Forces and potentials from energy bounds for ¹Σg⁺, ³Σu⁺ and ¹Σu⁺ in B₂⁸⁺ at R = 0.6 bohr

Two electrons move in the continuum around fixed nuclei: B(1) and B(2) are a distance R apart, where R = 0.6. In atomic units Ĥ = h₁ + h₂ + 1/r₁₂, with h = −∇²/2 − 5/r_B(1) − 5/r_B(2). Energies omit the nuclear repulsion, 25/0.6 ≈ 41.667. The point group is D∞h, of whose rotations about the z axis only multiples of 45° are used to sort the states. In each of the sectors ¹Σg⁺ (totally symmetric), ³Σu⁺ (transforming like z) and ¹Σu⁺, the levels are E₀ ≤ E₁ ≤ …, with each multiplet counted once. What does an enclosure of E₀ prove about the exact state?

Bounds are rounded outwards (lower ones and ρ down, upper ones up), and the factor 2λ + 2c − s is rounded up. Relative widths come from the printed numbers.

Certified lower bounds on the levels of h include −22.774 (1σg), −17.537 (1σu), −7.973 (2σg), −6.330 (2σu) and −3.385 (3σu). Their sums bound the levels of Ĥ, as the repulsion is positive. Bazley's projection, 1/r₁₂ ≥ (Q r₁₂ Q)⁻¹ with Q spanned by the pairs of 37 orbitals, restores part of it:

sector | some low configurations without repulsion | Bazley's E₀ ≥ | Bazley's E₁ ≥
¹Σg⁺ | (1σg)² −45.548, (1σu)² −35.074, 1σg 2σg −30.747 | −43.156 | −32.877
³Σu⁺ | 1σg 1σu −40.311, 1σg 2σu −29.104, 1σg 3σu −26.159 | −38.735 | −28.156
¹Σu⁺ | 1σg 1σu −40.311, 1σg 2σu −29.104, 1σg 3σu −26.159 | −37.417 | −28.087

A normalized ψ of K correlated Gaussians has λ = ⟨Ĥ⟩ and r = (Ĥ − λ)ψ. Even with half its kinetic energy, h is certified to stay above −36. So with T the electrons' kinetic energy and any s > 0, Ĥ + c ≥ (T + s)/2 for c = 72 + s/2. Given ρ ≤ E₁ and μ ≥ ⟨r|(Ĥ + c)⁻¹|r⟩, the weighted Temple inequality bounds λ − E₀ by ε = μ(ρ + c)/(ρ − λ). Where Bazley's bound on E₀ is closer, ε is the distance to that. The part χ of ψ orthogonal to the exact state lies above ρ and has ⟨χ|Ĥ − E₀|χ⟩ ≤ ε, so ‖χ‖² ≤ b = ε/(ρ − λ) and ⟨χ|T|χ⟩ ≤ τ = 2ε + (2λ + 2c − s)b. By hydrogen's inequality ⟨χ|1/r|χ⟩ ≤ ‖χ‖‖∇χ‖, its 1/r₁₂ is at most √(bτ), and its Σ1/r over both electrons twice that. For an operator A ≥ 0, √⟨A⟩ obeys the triangle inequality, so the exact mean lies between the two values (√⟨ψ|A|ψ⟩ ± √⟨χ|A|χ⟩)², once the larger is divided by 1 − b. Each step is rounded outwards, with μ covering the rounding of λ, and each ± has one more unit in its last digit for the rounding of the root before it.

¹Σg⁺ has ρ = −32.88, s = 20 and c = 82. Some smaller bases give:

K | λ | μ | ε | b | τ | √(T in ψ) ± √τ | exact T
16 | −43.0026 | 0.0142 | 0.0690 | 0.00682 | 0.534 | 4.775 ± 0.732 | [16, 31]
32 | −43.00777 | 0.00123 | 0.00597 | 0.000590 | 0.0462 | 4.776 ± 0.216 | [20.7, 25.0]
64 | −43.008197 | 7.54×10⁻⁵ | 0.000366 | 3.62×10⁻⁵ | 0.00284 | 4.7764 ± 0.0534 | [22.3, 23.4]

At K = 128 (10 s), λ = −43.0082221 and μ = 6.14×10⁻⁶. Rounding up, ε = 0.0000298, b = 0.0000298/10.1282221 = 2.95×10⁻⁶, τ = 2·0.0000298 + 57.99·2.95×10⁻⁶ = 0.000231 and √(bτ) = 2.62×10⁻⁵.

A | mean in ψ | its root ± √(bound in χ) | exact mean | relative width
T | 22.81358 | 4.7764 ± 0.0153 | [22.66, 22.97] | 1.4%
1/r₁₂ | 2.413903 | 1.55367 ± 0.00513 | [2.397, 2.430] | 1.4%
Σ1/r_B(1) | 6.823571 | 2.61220 ± 0.00725 | [6.785, 6.862] | 1.1%

³Σu⁺ has ρ = −28.156, s = 20 and c = 82. Some smaller bases give:

K | λ | μ | ε | b | τ | √(T in ψ) ± √τ | exact T
16 | −38.7043 | 0.00829 | 0.0307 | 0.00292 | 0.256 | 5.425 ± 0.507 | [24, 36]
32 | −38.70737 | 0.000869 | 0.00444 | 0.000421 | 0.0370 | 5.425 ± 0.194 | [27.3, 31.6]
64 | −38.707686 | 4.44×10⁻⁵ | 0.000227 | 2.16×10⁻⁵ | 0.00190 | 5.4249 ± 0.0437 | [28.95, 29.91]

At K = 128 (11 s), λ = −38.7077014 and μ = 5.41×10⁻⁶. Rounding up, ε = 0.0000277, b = 0.0000277/10.5517014 = 2.63×10⁻⁶, τ = 2·0.0000277 + 66.59·2.63×10⁻⁶ = 0.000231 and √(bτ) = 2.47×10⁻⁵.

A | mean in ψ | its root ± √(bound in χ) | exact mean | relative width
T | 29.42982 | 5.4249 ± 0.0153 | [29.26, 29.60] | 1.2%
1/r₁₂ | 1.583196 | 1.25825 ± 0.00498 | [1.570, 1.596] | 1.6%
Σ1/r_B(1) | 6.972072 | 2.64047 ± 0.00704 | [6.934, 7.010] | 1.1%

¹Σu⁺ has ρ = −28.087, s = 20 and c = 82. Some smaller bases give:

K | λ | μ | ε | b | τ | √(T in ψ) ± √τ | exact T
16 | −37.101 | 0.0175 | 0.105 | 0.0117 | 1.03 | 5.22 ± 1.03 | [17, 40]
32 | −37.10861 | 0.00158 | 0.00945 | 0.00105 | 0.0922 | 5.218 ± 0.305 | [24.1, 30.6]
64 | −37.109187 | 0.000102 | 0.000610 | 6.77×10⁻⁵ | 0.00595 | 5.2184 ± 0.0773 | [26.4, 28.1]

At K = 128 (10 s), λ = −37.1092218 and μ = 7.55×10⁻⁶. Rounding up, ε = 0.0000452, b = 0.0000452/9.0222218 = 5.01×10⁻⁶, τ = 2·0.0000452 + 69.79·5.01×10⁻⁶ = 0.000441 and √(bτ) = 4.71×10⁻⁵.

A | mean in ψ | its root ± √(bound in χ) | exact mean | relative width
T | 27.23193 | 5.2184 ± 0.0211 | [27.01, 27.46] | 1.7%
1/r₁₂ | 3.057569 | 1.74859 ± 0.00688 | [3.033, 3.082] | 1.6%
Σ1/r_B(1) | 6.739872 | 2.59613 ± 0.00972 | [6.68, 6.80] | 1.8%

The total energy E is E₀ ∈ [λ − ε, λ] plus the centres' own [41.6666, 41.6667]. The virial theorem gives the force on a uniform stretch, −R dE/dR = E + ⟨T⟩:

state | E | E + ⟨T⟩ | dE/dR | the frame tends to
¹Σg⁺ | [−1.3417, −1.3415] | [21.3183, 21.6285] | [−36.05, −35.53] | expand
³Σu⁺ | [2.9588, 2.9590] | [32.2188, 32.5590] | [−54.27, −53.69] | expand
¹Σu⁺ | [4.5573, 4.5575] | [31.5673, 32.0175] | [−53.37, −52.61] | expand

The exact means are ordered (with overlapping ones in braces) as follows.
T: ¹Σg⁺ < ¹Σu⁺ < ³Σu⁺
1/r₁₂: ³Σu⁺ < ¹Σg⁺ < ¹Σu⁺
Σ1/r_B(1): {¹Σu⁺, ¹Σg⁺} < ³Σu⁺